Bounds on ground-state correlations in the Kondo lattice model on the chain at n = 1

Spin-½ electrons move on an infinite one-dimensional lattice. Each site i also has a localized spin ½, labelled i′. The bonds are j–(j+1). Each site has two bonds.

  H = −Σ_bonds t T_ij + Σ_sites J_K S_i·S_i′,

with T_ij = Σ_σ (c†_iσ c_jσ + h.c.), q_i = n_i − 1 and S_i the spin at i. Here t = 1 and J_K = 3. There is n = 1 electron per site, and e is the ground-state energy per site. What can be proved about ⟨S_0·S_0′⟩ and ⟨q_0²⟩ and about other local means, in any ground state averaged over the translations and point symmetries of H?

Bounds and proved ranges are rounded outwards (lower ends down, upper ends up). Percentages and ratios come from the printed numbers.

Averaging also over spin rotations and the particle–hole symmetry changes none of the means bounded here. The state's expectation values (moments) have the given density, and obey four more kinds of constraint. Minimizing and maximizing a mean over all symmetric moments that do so is a semidefinite program, whose dual certifies the range.

Positivity: ⟨O†O⟩ ≥ 0 for every O on one bond, and for all linear combinations of the following. Operators are taken from windows: those of radius 0 to 6, counted in bonds, around the sites 0 1 hold 2, 4, 6, 8, 10, 12 and 14 sites. The largest supplies c_i; {b_i, S_i′ c_i}. That of radius 5 supplies S_i; {n_i, n_i², S_i S_i′}; c_i c_i; c†_i c_j; c_i c_j; q_i c_j; S_i c_j; c†_i c_j c_j; q_i c_l. Here a pair i, j is a bond; l is two bonds from i; b_iσ = (2n_i,−σ − 1)c_iσ. Adjoints and all spin components are included, and an index may be primed. These involve 737 moments and give e ≥ −2.48613.

Energy: a ground state lies below every trial state. Uncorrelated sites, filled at random so as to minimize just the on-site terms, have energy −2.25. A Fermi sea among frozen local spins (hardly any net spin) gives e ≤ −1.52747. Matrix-product states of bond dimension 16 and 40 give e ≤ −2.48080 and −2.48085. So the moments' energy is held below −2.48085.

Stationarity: ⟨[H, O]⟩ = 0 for every number-conserving O. A search among O of low degree gave 14 independent equations with no new moments, raising the bound to −2.48488.

Stability: the state is a ground state of H − μN for some chemical potential μ, so ⟨O†[H − μN, O]⟩ ≥ 0. This is imposed for linear combinations of one-site operators from the window of radius 5. Particle–hole symmetry allows μ = 0, so they may add or remove particles. For Hermitian O it is the sum rule ⟨[O, [H, O]]⟩ ≥ 0:
  O = q_0 gives 2⟨T_01⟩ ≥ 0;
  O = Sᶻ_0 gives −2⟨S_0·S_0′⟩ + 0.5⟨T_01⟩ ≥ 0.

The table has the proved ranges as constraints are added, and then as some are weakened again.
constraints | ⟨S_0·S_0′⟩ | ⟨q_0²⟩ | seconds
single bonds and energy | −0.7365 to −0.2178 | 0.0160 to 0.5084 | 0.1
positivity and energy | −0.6874 to −0.6359 | 0.0731 to 0.1285 | 6
+ stationarity | −0.6729 to −0.6595 | 0.0921 to 0.1026 | 6
+ stability | −0.6729 to −0.6595 | 0.0921 to 0.1026 | 8
all four, with the mean-field ceiling −1.52747 | −0.6757 to −0.3325 | 0.0832 to 0.3926 | 8
no energy ceiling | −0.6757 to −0.3325 | 0.0832 to 0.3926 | 8
no energy ceiling and no stability | −0.6763 to 0.2500 | 0.0000 to 1.0000 | 5
For ⟨S_0·S_0′⟩, stationarity narrows the range by 74%. With no ceiling it is 26 times as wide, and there stability cuts 63% of the range. For ⟨q_0²⟩, stationarity narrows the range by 81%. With no ceiling it is 29 times as wide, and there stability cuts 69% of the range.

With all constraints, and P_ij = c†_i↑ c†_i↓ c_j↓ c_j↑ + h.c., the proved ranges are these, beside uncertified values.
mean | bonds apart | proved range | best trial state | mean field
⟨q_0²⟩ | 0 | 0.0921 to 0.1026 | 0.0953 | 0.3463
⟨T_01⟩ | 1 | 0.462 to 0.503 | 0.473 | 1.112
⟨T_03⟩ | 3 | −0.078 to 0.047 | −0.014 | −0.233
⟨S_0·S_0′⟩ | 0 | −0.6729 to −0.6595 | −0.6691 | −0.1386
⟨S_0′·S_1′⟩ | 1 | −0.115 to −0.063 | −0.089 | −0.250
⟨S_0·S_1⟩ | 1 | −0.063 to −0.037 | −0.048 | −0.193
⟨S_0′·S_2′⟩ | 2 | −0.070 to 0.091 | 0.009 | 0.250
⟨S_0·S_2⟩ | 2 | −0.054 to 0.064 | 0.004 | 0.079
⟨S_0·S_3⟩ | 3 | −0.065 to 0.064 | −0.001 | −0.082
⟨S_0′·S_3′⟩ | 3 | −0.092 to 0.090 | −0.001 | −0.250
⟨S_0′·S_4′⟩ | 4 | −0.095 to 0.096 | 0.0002 | 0.250
⟨q_0 q_1⟩ | 1 | −0.052 to −0.038 | −0.045 | −0.154
⟨q_0 q_2⟩ | 2 | −0.011 to 0.006 | −0.002 | −0.009
⟨q_0 q_3⟩ | 3 | −0.016 to 0.016 | −0.0002 | −0.007
⟨P_01⟩ | 1 | 0.039 to 0.052 | 0.045 | 0.154
⟨P_02⟩ | 2 | −0.015 to 0.011 | −0.002 | −0.009

The sign of the spin correlation is antiferromagnetic for ⟨S_0·S_0′⟩, ⟨S_0′·S_1′⟩ and ⟨S_0·S_1⟩, and left open for ⟨S_0′·S_2′⟩, ⟨S_0·S_2⟩, ⟨S_0·S_3⟩, ⟨S_0′·S_3′⟩ and ⟨S_0′·S_4′⟩. The ranges exclude the mean-field value of 13 of these means. The energy itself is known to 1.7% of the 0.23085 gained over the uncorrelated sites: −2.48488 ≤ e ≤ −2.48085.